Ising complete graph of five spins with a uniform cavity mode

With Pauli matrices X, Y, Z, and no cut-off on the quanta, whose energy is the unit,
H = h + a†a + gV(a + a†), g = 0.5,
h = 0.5(X₁ + X₂ + X₃ + X₄ + X₅) + 0.5(Z₁Z₂ + Z₁Z₃ + Z₁Z₄ + Z₁Z₅ + Z₂Z₃ + Z₂Z₄ + Z₂Z₅ + Z₃Z₄ + Z₃Z₅ + Z₄Z₅),
V = Z₁ + Z₂ + Z₃ + Z₄ + Z₅.
Enclose the lowest energy E.

Bounds, which may include a small safety margin, are rounded outwards (lower ones down, upper ones up). Gaps come from the printed numbers.

h has the lowest level −3.018. With |A|² = A†A, dropping |a + gV|² leaves h − 0.25V² ≥ −3.750, where
V² = 5 + 2(Z₁Z₂ + Z₁Z₃ + Z₁Z₄ + Z₁Z₅ + Z₂Z₃ + Z₂Z₄ + Z₂Z₅ + Z₃Z₄ + Z₃Z₅ + Z₄Z₅).
The bound ignores the commutators
C = [h, V] = −i(Y₁ + Y₂ + Y₃ + Y₄ + Y₅),
D = [V, C] = −2(X₁ + X₂ + X₃ + X₄ + X₅),
C†C = 5 + 2(Y₁Y₂ + Y₁Y₃ + Y₁Y₄ + Y₁Y₅ + Y₂Y₃ + Y₂Y₄ + Y₂Y₅ + Y₃Y₄ + Y₃Y₅ + Y₄Y₅).

Eigenstates have ⟨[H, Va]⟩ = ⟨(C − V)a − gV²⟩ = 0. Adding cg times this and its adjoint turns the square into |a + g(1 − c)V − gcC|², and leaves h − g²[(1 + c²)V² − c(1 − c)D + c²C†C]. Its lowest level, a lower bound on E for any c, is at least −3.488 at c = 0.15, −3.451 at 0.2, −3.438 at 0.25, −3.451 at 0.3 and −3.551 at 0.4 (near the best of eleven values tried, 10 ms in all). For c = 0.25 the operator is
h − 0.265625V² + 0.046875D − 0.015625C†C = −1.40625 + 0.40625(X₁ + X₂ + X₃ + X₄ + X₅) − 0.03125(Y₁Y₂ + Z₁Z₂ + Y₁Y₃ + Z₁Z₃ + Y₁Y₄ + Z₁Z₄ + Y₁Y₅ + Z₁Z₅ + Y₂Y₃ + Z₂Z₃ + Y₂Y₄ + Z₂Z₄ + Y₂Y₅ + Z₂Z₅ + Y₃Y₄ + Z₃Z₄ + Y₃Y₅ + Z₃Z₅ + Y₄Y₅ + Z₄Z₅).

The adiabatic bound works with the coordinate q = (a + a†)/2 instead. The zero-point energy of an oscillator of frequency κ gives a†a ≥ (1 − κ²)q² − (1 − κ)/2, and what is left can be minimized at each q. The lowest level of h + qV is concave in q, so it lies above its chords, and its slope is at most 5 in size. At q = 0, ±0.4, …, ±3.2 it is at least −3.018, −3.16, −3.579, −4.276, −5.246, −6.478, −7.963, −9.657, −11.481. With κ = 0.35 the worst piece is −3.018 − 0.355q + 0.8775q² − 0.325, at q ≈ 0.202, so E ≥ −3.379. A finer and wider grid gives −3.346 at κ = 0.35, and a coherent state at q = 0 gives E ≤ −3.017.

Ritz gives −3.173 with 1 quantum, −3.220 with 2, −3.2502 with 4 and −3.25821 with 8. From below, E ≥ x if every 32×32 pivot Fₙ = h + n − x − (n + 1)g²VFₙ₊₁⁻¹V is positive, where a completed square shows Fₙ ≥ n/2 for large n. With that and Ritz at 33 quanta, E is in [−3.2585341, −3.2585340] (60 ms). Relative to the shift from h's level (≈ 0.241) the gaps are 204% (square), 74% (commutator) and 36% (adiabatic).

uncertified means | h | V² | D | C†C
lowest level at c = 0 | −2.50 | 5.00 | 10.00 | 5.00
at c = 0.25 | −2.50 | 5.00 | 10.00 | 5.00
Ritz state, with ⟨a†a⟩ ≈ 0.31 | −2.61 | 3.51 | 8.94 | 9.74

As g varies, with the lower bounds on the left:
g | square | commutator (c) | adiabatic (κ) | E | coherent state
0.125 | −3.050 | −3.035 (0.2) | −3.033 (0.97) | [−3.028, −3.027] | −3.017
0.25 | −3.151 | −3.088 (0.2) | −3.079 (0.88) | [−3.060, −3.059] | −3.017
0.375 | −3.349 | −3.195 (0.25) | −3.169 (0.7) | [−3.122, −3.121] | −3.017
0.5 | −3.750 | −3.438 (0.25) | −3.346 (0.35) | [−3.259, −3.258] | −3.017
0.75 | −9.316 | −9.298 (0.03) | −9.736 (0) | [−9.243, −9.242] | −9.233
1 | −20.105 | −20.100 (0.01) | −20.579 (0) | [−20.080, −20.079] | −20.078